Weighted clusters for the spin-3/2 Heisenberg model on the stacked honeycomb lattice, J = (1, 1)

Spins 3/2 sit on the infinite stacked honeycomb lattice (identical layers directly above each other). Its 3D cell has two sites (A1, A2), and A2(−1,0,0) is A2 shifted by (−1,0,0) cells. Each cell's five bonds form two symmetry classes:
class 1, J₁ = 1: A1–A2, A1–A2(−1,0,0), A1–A2(0,−1,0) (in a layer, making sheets)
class 2, J₂ = 1: A1–A1(0,0,1), A2–A2(0,0,1) (between layers, making chains)
H = Σ J Sᵢ·Sⱼ counts each bond once, with ħ = 1. Bound the ground-state energy per site, e.

Bounds are rounded outwards (lower ones down, upper ones up), and a tiny safety margin can shift even round values. Gaps and percentages come from the printed numbers.

Let c₁, c₂ be the means of ⟨S·S⟩ over each class. Then e = 1.5 c₁ + c₂. Adding angular momenta shows 3c₁ + 2c₂ ≥ −51/4 on a five-arm star (A1, A2, A1(0,0,1), A1(0,0,−1), A2(−1,0,0), A2(0,−1,0)). Multiplying by 0.5 gives e ≥ −6.3750.

Any state bounds e from above. These repeat a unit along the given cell vectors, perhaps with commuting or disjoint gates on top, so that interval arithmetic can evaluate them on the infinite lattice.
optimized unit | repeated by | e ≤
four unentangled spins | (1,0,0) (0,1,0) (0,0,2) | −5.625 + 10⁻⁶
four spins with 10 commuting gates exp(−iθSᶻSᶻ), one a bond, in local axes | (1,0,0) (0,1,0) (0,0,2) | −6.0122
one 8-site cluster | (1,0,0) (0,1,0) (0,0,4) | −5.8341
one 8-site cluster joined by four 2-site gates | (1,0,0) (1,−2,0) (0,0,2) | −5.9239

For Anderson's cluster bound, spread one cell's total couplings, 3 for c₁ and 2 for c₂, over the matching terms in a cluster, to make an operator W. Averaged over its symmetry copies, ⟨W⟩ = 2e in the ground state, so e ≥ λ/2 for its lowest eigenvalue λ. The weights can be tuned, and other terms added with weights that cancel over equivalent places, since neither changes that average. These are five of 16 clusters tried with tuned weights, each the best trade-off of bound and simplicity in its size range, except IV, picked as a weaker contrast:
I, a class-2 bond with two of its eight neighbours: A1, A1(0,0,1), A2(−1,0,0), A2(0,−1,0)
II, A1 with four of its five neighbours: A1, A2(−1,0,0), A2(0,−1,0), A1(0,0,1), A1(0,0,−1)
III, A1 with its five neighbours: A1, A1(0,0,1), A1(0,0,−1), A2, A2(−1,0,0), A2(0,−1,0)
IV, a class-1 bond with four of its eight neighbours: A1, A2, A1(0,0,1), A1(0,0,−1), A2(0,0,1), A2(0,0,−1)
V, A1 with its five neighbours and two further sites: A1, A1(0,0,1), A1(0,0,−1), A1(0,0,2), A1(0,0,−2), A2, A2(−1,0,0), A2(0,−1,0)

The table has certified lower bounds on e, with the number of free weights in brackets. The gap is from a row's best bound to the best trial state's energy, relative to that energy's magnitude, 6.0122.
cluster | sites | bonds by class | equal weights | tuned weights | added pair terms | added four-site terms | gap | seconds
I | 4 | 2+1 | −6.8955 | none free | none free | none free | 15% | <0.1
II | 5 | 2+2 | −6.5960 | none free | none free | none free | 9.7% | <0.1
III | 6 | 3+2 | −6.3751 | none free | none free | none free | 6.0% | <0.1
IV | 6 | 3+4 | −7.2613 | −7.1490 (1) | −7.1490 (2) | none free | 19% | 0.4
V | 8 | 3+4 | −6.6899 | −6.3751 (1) | −6.3751 (4) | not run | 6.0% | 7
The 5 sites of II beat the 6 of IV by 0.553.

Number the sites of III from 1 to 6. Equal weights put 1 for c₁ on 1–4, 1–5, 1–6; 1 for c₂ on 1–2, 1–3. For total Sᶻ = 4, 5, 6, 7, 8, W's lowest levels are −12.7500, −12.7500, −12.7500, −5.7500, 2.2500, and no other sector goes below the least of them. Interval Cholesky factorization proves W ≥ −12.7501, so e ≥ −6.3751.

No cluster here improves on the −6.3750 worked out above. So −6.3750 ≤ e ≤ −6.0122, which is 0.3872 to 0.7500 below the unentangled state's −5.625. Quantum Monte Carlo on 864 sites at temperature 1/20 gives an uncertified −6.0792 ± 0.0010, 82% of the way from the lower bound to the upper.
uncertified mean | optimum of cluster III | best trial state | difference × coefficient in e
c₁ | −2.5500 | −2.4049 | 0.2177
c₂ | −2.5500 | −2.4049 | 0.1451
The last column adds up to 0.3628, which differs from cluster III's gap of 0.3629 owing to rounding.

Reusing cluster III, without added terms, at other values of J₂ gives these bounds, beside its uncertified means:
J₂ | e ≥ | c₁ | c₂
0.25 | −4.6012 | −2.72 | −2.08
0.5 | −5.1526 | −2.67 | −2.31
0.75 | −5.7491 | −2.61 | −2.45
1.25 | −7.0219 | −2.50 | −2.62
1.5 | −7.6842 | −2.45 | −2.67
2 | −9.0422 | −2.36 | −2.75
Used as a trial state at another J₂, the original ground state has energy e + (c₂)(J₂ − 1), which can't be below that row's bound. Since e ≤ −6.0122, J₂ = 2 gives c₂ ≥ (−9.0422 + 6.0122)/1 ≥ −3.030 and J₂ = 0.25 gives c₂ ≤ (−4.6012 + 6.0122)/(−0.75) ≤ −1.881.